C₂¹¹⁺ at a bond length of 5, lowest δg state: a moment bootstrap for the energy, and which identities to add

An electron moves around two fixed nuclei on the z axis: A, of charge 6, at z = −2.5, and B, of charge 6, at z = 2.5. Its distances are a from A and b from B. E is the lowest level with angular momentum 2 about the z axis. In atomic units, without the constant Coulomb energy between A and B,
  H = −∇²/2 + V, with V = −6/a − 6/b.
A large variational calculation gives E ≈ −3.19728 (computed), and the continuum for this symmetry starts at 0. The task is to prove a lower bound without a basis set.

Use the prolate spheroidal coordinates λ = (a + b)/5 and μ = (a − b)/5, and let p = λ² − μ², so that λ ≥ 1, −1 ≤ μ ≤ 1 and V = −24λ/(5p). The lowest state is unique and has no nodes beyond those that its symmetry forces, so it is χ times a function of λ and μ that is even in μ, where χ = (x + iy)². As ∇²χ = 0, ∇²(χf) = χΔf, where Δf = ∇²f + 2∇χ·∇f/χ. Then
  |∇λ|² = 4(λ² − 1)/(25p), |∇μ|² = 4(1 − μ²)/(25p), ∇λ·∇μ = 0, Δλ = 24λ/(25p), Δμ = −24μ/(25p).

Let ψ be the lowest state, ⟨X⟩ the mean of X with weight |ψ|², and g = ∇ ln(ψ/χ). For any function f, ⟨f(H − E)⟩ = 0, which after integrating by parts reads
  ⟨f|g|²/2 + f(V − E) − Δf/4⟩ = 0.
For any vector field Y, integrating by parts gives
  ⟨Y·g + div Y/2⟩ = 0,
where div includes the weight |χ|², so that div(h∇v) = ∇h·∇v + hΔv. Here Y and ∇f must stay bounded near the charges, have no jumps, and grow at most like a power, so that no boundary term is left. The bootstrap keeps a few of these identities, forgets that they come from a wave function, and allows any probability distribution of the configuration and of g that satisfies them. The bound is the lowest energy of any allowed distribution. An identity that this distribution already satisfies can't improve it alone. One that it violates may not either, if other distributions tie with it. To prove a bound, add the identities with multipliers, so that f and Y become sums. Completing the square in g gives
  ⟨f(V − E) − Δf/4 + div Y/2 − |Y|²/(2f)⟩ ≤ 0, provided that f ≥ 0.
So if the function in these brackets is nowhere negative with E₀ in place of E, then (E − E₀)⟨f⟩ ≥ 0, and E ≥ E₀. “Proved” means that this was verified rigorously for all configurations by Bernstein subdivision. Proved bounds are rounded down, and the gaps and their percentages come from the bounds and E as printed. Limits are for ε → 0⁺, and a vanishing probability can still add to a mean that is large there. The distributions are rounded, so they meet even the kept identities only to within about 3% of their terms.

Each round scans a list of 18 simple identities for single additions, taking each f with its matching Y. It also looks for groups, by adding all the identities up to some degree and, if they gain, dropping the least useful in turn. It sets aside additions that gain too little, are numerically doubtful, or would bring more than 6 new identities or 17 in all. Of the rest it keeps the one with the largest estimate of ln(old gap/new gap)/(n + 1), even if another has a better bound. Here n is the number of identities added, and the gap is to the computed E. Any other additions shown are picked afterwards, and only if their bounds are worse and don't nearly tie. The tests on the distributions also come afterwards, and play no part in the choice.

Start with (1) and (2):
  (1) f = 1: ⟨|g|²⟩/2 − 24⟨λ/p⟩/5 − E = 0.
  (2) Y = ∇λ: ⟨∇λ·g⟩ + 12⟨λ/p⟩/25 = 0.
With f = 1 and Y = 10∇λ, E ≥ −8 is proved, which leaves a gap of 4.8 to the computed E.
The allowed distribution with the lowest energy is about this one (computed), which no wave function has:
  probability 1 at λ = 2, μ = 1 (on the axis, 2.5 from B), with g = −10∇λ
  probability 5.3ε at λ = 1 + ε, μ = 1 (at B), with g = −10∇λ

Round 1. Some of the candidate identities, tested on this distribution with E = −8:
  (3) Y = μ∇μ: ⟨μ∇μ·g⟩ + 2⟨1/p⟩/25 − 14⟨μ²/p⟩/25 = 0.
    Here the left side is 0 + 0.24 − 1.67 ≈ −1.43.
  (4) f = μ²: ⟨μ²|g|²⟩/2 − 2⟨1/p⟩/25 + 14⟨μ²/p⟩/25 − 24⟨λμ²/p⟩/5 − E⟨μ²⟩ = 0.
    Here the left side is 8.0 − 0.2 + 1.7 − 15.9 + 8.0 ≈ 1.6.
  (5) Y = μ²∇λ: ⟨μ²∇λ·g⟩ + 12⟨λμ²/p⟩/25 = 0.
    Here the left side is −1.60 + 1.59 ≈ −0.01.
  (6) f = λ²: ⟨λ²|g|²⟩/2 + 2⟨1/p⟩/25 − 14⟨λ²/p⟩/25 − 24⟨λ³/p⟩/5 − E⟨λ²⟩ = 0.
    Here the left side is 32.0 + 0.2 − 2.2 − 25.5 + 32.0 ≈ 36.5.
  (7) Y = λ²∇λ: ⟨λ²∇λ·g⟩ + 16⟨λ³/p⟩/25 − 4⟨λ/p⟩/25 = 0.
    Here the left side is −6.40 + 3.40 − 0.53 ≈ −3.53.
  (8) f = λ: ⟨λ|g|²⟩/2 − 6⟨λ/p⟩/25 − 24⟨λ²/p⟩/5 − E⟨λ⟩ = 0.
    Here the left side is 16.0 − 0.8 − 19.1 + 16.0 ≈ 12.1.
  (9) Y = λ∇λ: ⟨λ∇λ·g⟩ + 14⟨λ²/p⟩/25 − 2⟨1/p⟩/25 = 0.
    Here the left side is −3.20 + 2.23 − 0.24 ≈ −1.21.
Adding identities to those kept so far would give (computed):
  (3): E ≥ −3.4
  (4) and (5): E ≥ −6.7
  (6) and (7): no gain (meaning under about 1% of what is left to gain)
  (8) and (9): no gain
Keep (3). With f = 1 and Y = 5.6∇λ − 5.6μ∇μ, E ≥ −3.354 is proved, which leaves a gap of 0.16.
The allowed distribution with the lowest energy is about this one (computed), which no wave function has:
  probability 1 at λ = 1.301, μ = 0.74 (1.4 from B), with g = −5.6∇λ + 4.14∇μ

Round 2. Some of the candidate identities, tested on this distribution with E = −3.354:
  (10) Y = μ³∇μ: ⟨μ³∇μ·g⟩ + 6⟨μ²/p⟩/25 − 18⟨μ⁴/p⟩/25 = 0.
    Here the left side is 0.106 + 0.115 − 0.189 ≈ 0.032.
  (8) as above.
    Here the left side is 2.68 − 0.27 − 7.10 + 4.36 ≈ −0.33.
  (9) as above.
    Here the left side is −0.705 + 0.828 − 0.070 ≈ 0.053.
Adding identities to those kept so far would give (computed):
  (10): E ≥ −3.273
  (8) and (9): E ≥ −3.340
Keep (10). With f = 1 and Y = 5.5∇λ + (2.5μ³ − 7.13μ)∇μ, E ≥ −3.276 is proved, which leaves a gap of 0.079.
The allowed distribution with the lowest energy is about this one (computed), which no wave function has:
  probability 0.923 at λ = 1.306, μ = 0.67 (1.6 from B), with g = −5.5∇λ + 4.03∇μ
  probability 0.077 at λ = 1.31, μ = 1 (on the axis, 0.78 from B), with g = −5.5∇λ + 4.63∇μ

Round 3. Some of the candidate identities, tested on this distribution with E = −3.276:
  (8) as above.
    Here the left side is 2.57 − 0.26 − 6.90 + 4.28 ≈ −0.31.
  (9) as above.
    Here the left side is −0.684 + 0.805 − 0.067 ≈ 0.054.
  (4) as above.
    Here the left side is 0.99 − 0.07 + 0.24 − 2.74 + 1.61 ≈ 0.03.
  (5) as above.
    Here the left side is −0.272 + 0.274 ≈ 0.002.
  (11) f = λ³: ⟨λ³|g|²⟩/2 + 6⟨λ/p⟩/25 − 24⟨λ³/p⟩/25 − 24⟨λ⁴/p⟩/5 − E⟨λ³⟩ = 0.
    Here the left side is 4.4 + 0.3 − 1.8 − 11.8 + 7.3 ≈ −1.6.
  (12) Y = λ³∇λ: ⟨λ³∇λ·g⟩ + 18⟨λ⁴/p⟩/25 − 6⟨λ²/p⟩/25 = 0.
    Here the left side is −1.17 + 1.77 − 0.34 ≈ 0.26.
Adding identities to those kept so far would give (computed):
  (8) and (9): E ≥ −3.271
  (4) and (5): E ≥ −3.240
  (11) and (12): no gain
Keep (4) and (5). Leaving one of them out would give, for example (computed):
  (4) alone: no gain
  (5) alone: no gain
With f = 1 + 2.4μ² and Y = (5.6 + 13μ²)∇λ + (−8.23μ − 5.3μ³)∇μ, E ≥ −3.242 is proved, which leaves a gap of 0.045.
The allowed distribution with the lowest energy is about this one (computed), which no wave function has:
  probability 0.8 at λ = 1.31, μ = 0.57 (1.9 from B), with g = −5.52∇λ + 3.19∇μ
  probability 0.2 at λ = 1.31, μ = 0.89 (1.1 from B), with g = −5.48∇λ + 3.81∇μ

Round 4. Some of the candidate identities, tested on this distribution with E = −3.242:
  (8) as above.
    Here the left side is 2.29 − 0.25 − 6.52 + 4.25 ≈ −0.23.
  (9) as above.
    Here the left side is −0.654 + 0.761 − 0.063 ≈ 0.044.
  (6) as above.
    Here the left side is 2.99 + 0.06 − 0.76 − 8.54 + 5.56 ≈ −0.69.
  (13) Y = λμ∇μ: ⟨λμ∇μ·g⟩ + 2⟨λ/p⟩/25 − 14⟨λμ²/p⟩/25 = 0.
    Here the left side is 0.180 + 0.083 − 0.263 ≈ 0.000.
Adding identities to those kept so far would give (computed):
  (8) and (9): E ≥ −3.235
  (6) and (8): E ≥ −3.224
  (13): no gain
Keep (6) and (8). Leaving one of them out would give, for example (computed):
  (8) alone: no gain
  (6) alone: no gain
With f = 1 − 0.268λ + 0.06λ² + 1.6μ² and Y = (3.99 + 9μ²)∇λ + (−6.13μ − 3.25μ³)∇μ, E ≥ −3.225 is proved, which leaves a gap of 0.028.
The allowed distribution with the lowest energy is about this one (computed), which no wave function has:
  probability 0.61 at λ = 1.32, μ = 0.64 (1.7 from B), with g = −5.46∇λ + 3.4∇μ
  probability 0.17 at λ = 1.75, μ = 0.5 (3.1 from B), with g = −5.6∇λ + 3.11∇μ
  probability 0.12 at λ = 1.3, μ = 0.93 (0.93 from B), with g = −5.51∇λ + 3.89∇μ
  probability 0.1 at λ = 1, μ = 0.5 (between A and B, 1.3 from B), with g = −5.23∇λ + 2.91∇μ

Round 5. Some of the candidate identities, tested on this distribution with E = −3.225:
  (14) Y = μ⁴∇λ: ⟨μ⁴∇λ·g⟩ + 12⟨λμ⁴/p⟩/25 = 0.
    Here the left side is −0.123 + 0.124 ≈ 0.001.
  (15) f = μ⁴: ⟨μ⁴|g|²⟩/2 − 12⟨μ²/p⟩/25 + 36⟨μ⁴/p⟩/25 − 24⟨λμ⁴/p⟩/5 − E⟨μ⁴⟩ = 0.
    Here the left side is 0.40 − 0.17 + 0.28 − 1.24 + 0.67 ≈ −0.06.
  (9) as above.
    Here the left side is −0.702 + 0.763 − 0.064 ≈ −0.003.
  (7) as above.
    Here the left side is −1.01 + 1.17 − 0.17 ≈ −0.01.
  (16) Y = λμ²∇λ: ⟨λμ²∇λ·g⟩ + 14⟨λ²μ²/p⟩/25 − 2⟨μ²/p⟩/25 = 0.
    Here the left side is −0.309 + 0.347 − 0.029 ≈ 0.009.
Adding identities to those kept so far would give (computed):
  (9): no gain
  (7): no gain
  (14) and (15): E ≥ −3.2089
  (16): E ≥ −3.2215
Keep (14) and (15). Leaving one of them out would give, for example (computed):
  (14) alone: no gain
  (15) alone: E ≥ −3.2227
With f = 1 − 0.194λ + 0.04λ² + 0.997μ² − 0.68μ⁴ and Y = (4.35 + 5.6μ² − 3.7μ⁴)∇λ + (1.5μ³ − 7.347μ)∇μ, E ≥ −3.2093 is proved, which leaves a gap of 0.012.
One more round was tried, but did not end in a better proved bound.

With 10 identities, the gap is 0.25% of the first one, and 0.38% of the binding energy.